Weighted cluster bounds for the periodic Anderson model on the simple cubic lattice at n = 7/6

Spin-½ electrons move on an infinite three-dimensional lattice. Each site i also has a second orbital, labelled i′. The bond vectors, in the lattice basis, are (1,0,0), (0,1,0), (0,0,1). Each site has six bonds.

  H = −Σ_bonds t T_ij + Σ_sites [U₂ d_i′ + ε′ n_i′ − v T_ii′],

with T_ij = Σ_σ (c†_iσ c_jσ + h.c.), n_i = n_i↑ + n_i↓ and d_i = n_i↑ n_i↓. Here t = 1, U₂ = 2, ε′ = −1 and v = 1. There are n = 7/6 electrons per site, and e is the ground-state energy per site. How well do clusters of 2 to 4 sites, and stars, bound e from below?

Bounds are rounded outwards (lower ones down, upper ones up), and levels are rounded down unless marked “about”. Unless stated otherwise, gaps and percentages come from the printed numbers.

Single bonds. Sharing each site's terms equally among its bonds writes H as a sum of two-site operators h.
  3 per cell: h = −T_12 − (1/6)(T_11′ + T_22′) + (1/3)(d_1′ + d_2′) − (1/6)(n_1′ + n_2′). With N = 0 to 8 electrons the lowest levels are 0, −7/12 − (1/12)√29 ≥ −1.0321, −2.0641, −2.2498, −2.3888, −2.2498, −2.0641, −7/12 − (1/12)√29 ≥ −1.0321 and 0.
A bond holds N = 7/3 on average, and the cheapest mixture has N = 2 and 3, with weights 2/3 and 1/3, so e ≥ 3 × [2/3 × (−2.0641) + 1/3 × (−2.2498)] = −6.3780.

Stars. Give each site its own terms, with μ = −1, and half of each of its bonds. Its neighbours then enter through a single orbital 2, with hopping ½√(Σt²).
  Σt² = 6 × 1², so h = −√1.5 T_12 − T_11′ + 2 d_1′ + n_1, with lowest levels 0, 0.5 − 0.5√11 ≥ −1.1584, −2.2496, −2.1170, −1.2337, 1.2051 and 4 for N = 0 to 6.
So e ≥ −2.2496 − 1 × 7/6 ≥ −3.4163.

Upper bounds come from trial states. Uncorrelated sites, filled at random so as to minimize just the on-site terms, have energy about −1.7753. A Hartree–Fock state with no appreciable local spins and about equal densities on all sites gives e ≤ −2.9314. Separate rods holding 1/2 of the bonds, in matrix-product states of bond dimension 50, give e ≤ −2.4801. A gap is the distance from a lower bound to −2.9314, relative to the energy −1.7753 + 2.9314 = 1.1561 gained over the uncorrelated sites.

Anderson's clusters. Averaging a ground state over the lattice's symmetries keeps its energy and gives equivalent terms equal means. So if a cluster operator h has the same total coefficient, for each type of term, as one cell of H − μ Σ (n_i + n_i′), then e − (7/6)μ = ⟨h⟩, which is at least the lowest level λ of h over all sectors of particle number and Sᶻ. Each bound has its own best μ, and a cluster's means refer to a mixture of the lowest states of h with the right density. The table gives the lower bound on e when each total is shared equally, and when the shares are optimized. Sites are named by position, so 100 is the site at (1,0,0).
row | sites | shape | bonds | largest sector | equal weights | optimized | gap | seconds
(a) | 000 001 010 | path | 2 | 400 | −5.1275 | −4.9173 | 172% | 0.4
(b) | 000 001 010 011 | 4-ring | 4 | 4900 | −4.1283 | −4.1283 | 104% | 2
(c) | 000 001 010 100 | star | 3 | 4900 | −4.5718 | −4.2397 | 113% | 10
No row reaches the star bound.

Number the sites as listed, from 1. Row (a) has bonds 12 13. In its certificate, at μ = −1.07, h is the sum over rows of the coefficient times the average of the operators.
operators | equal share | mean at equal shares (uncertified) | optimized coefficient, rounded
T_ii′, total −1:
  T_11′ | 1/3 | 0.35 | −0.82
  T_22′, T_33′ | 2/3 | 0.81 | −0.18
d_i′, total 2:
  d_1′ | 1/3 | 0.0002 | 1.82
  d_2′, d_3′ | 2/3 | 0.01 | 0.18
n_i′, total 0.07:
  n_1′ | 1/3 | 0.03 | −0.08
  n_2′, n_3′ | 2/3 | 0.54 | 0.15
n_i, total 1.07:
  n_1 | 1/3 | 0.97 | 0.9
  n_2, n_3 | 2/3 | 0.71 | 0.17
The terms that leave no choice add −3(T_12 + T_13)/2.
With 0, 1, 2, … electrons the lowest levels are about 0.00, −1.83, −3.658, −3.668, −3.670, −3.668, −3.58, −3.43, −3.22, −2.99, −1.65, 1.29, 4.28. The proved minimum gives e ≥ −3.6701 − 1.07 × 7/6 ≥ −4.9185. A separate certificate, not shown, has less rounded coefficients, and its own minimum over all particle numbers gives −4.9173. Equal weights let ⟨n_2′⟩ exceed ⟨n_1′⟩ by 0.51, and the optimum brings both to about 0.34.

Reweighting (a) gains 0.2102, or 10% of its gap at equal weights. By the unrounded bounds of separate runs, reweighting only n_i′ with n_i gives 52% of that gain, only T_ii′ gives 28% and only d_i′ gives 4%. Reweighting all but n_i′ with n_i gives 28%, all but T_ii′ gives 52% and all but d_i′ gives 96%.

The gap 1.9859 of (a) splits among the terms of H by the difference of their uncertified means:
term | coefficient per site | mean in the bound | in the best trial state | part of the gap
T_ii′ | −1 | 0.6956 | 0.9560 | −0.260
T_ij | −3 | 1.2977 | 0.5516 | 2.238
d_i′ | 2 | 0.0077 | 0.0402 | 0.065
n_i′ | −1 | 0.3439 | 0.4010 | −0.057

Result: −3.4163 ≤ e ≤ −2.9314, a gap of 42%. The lower bound comes from the stars, as worked above.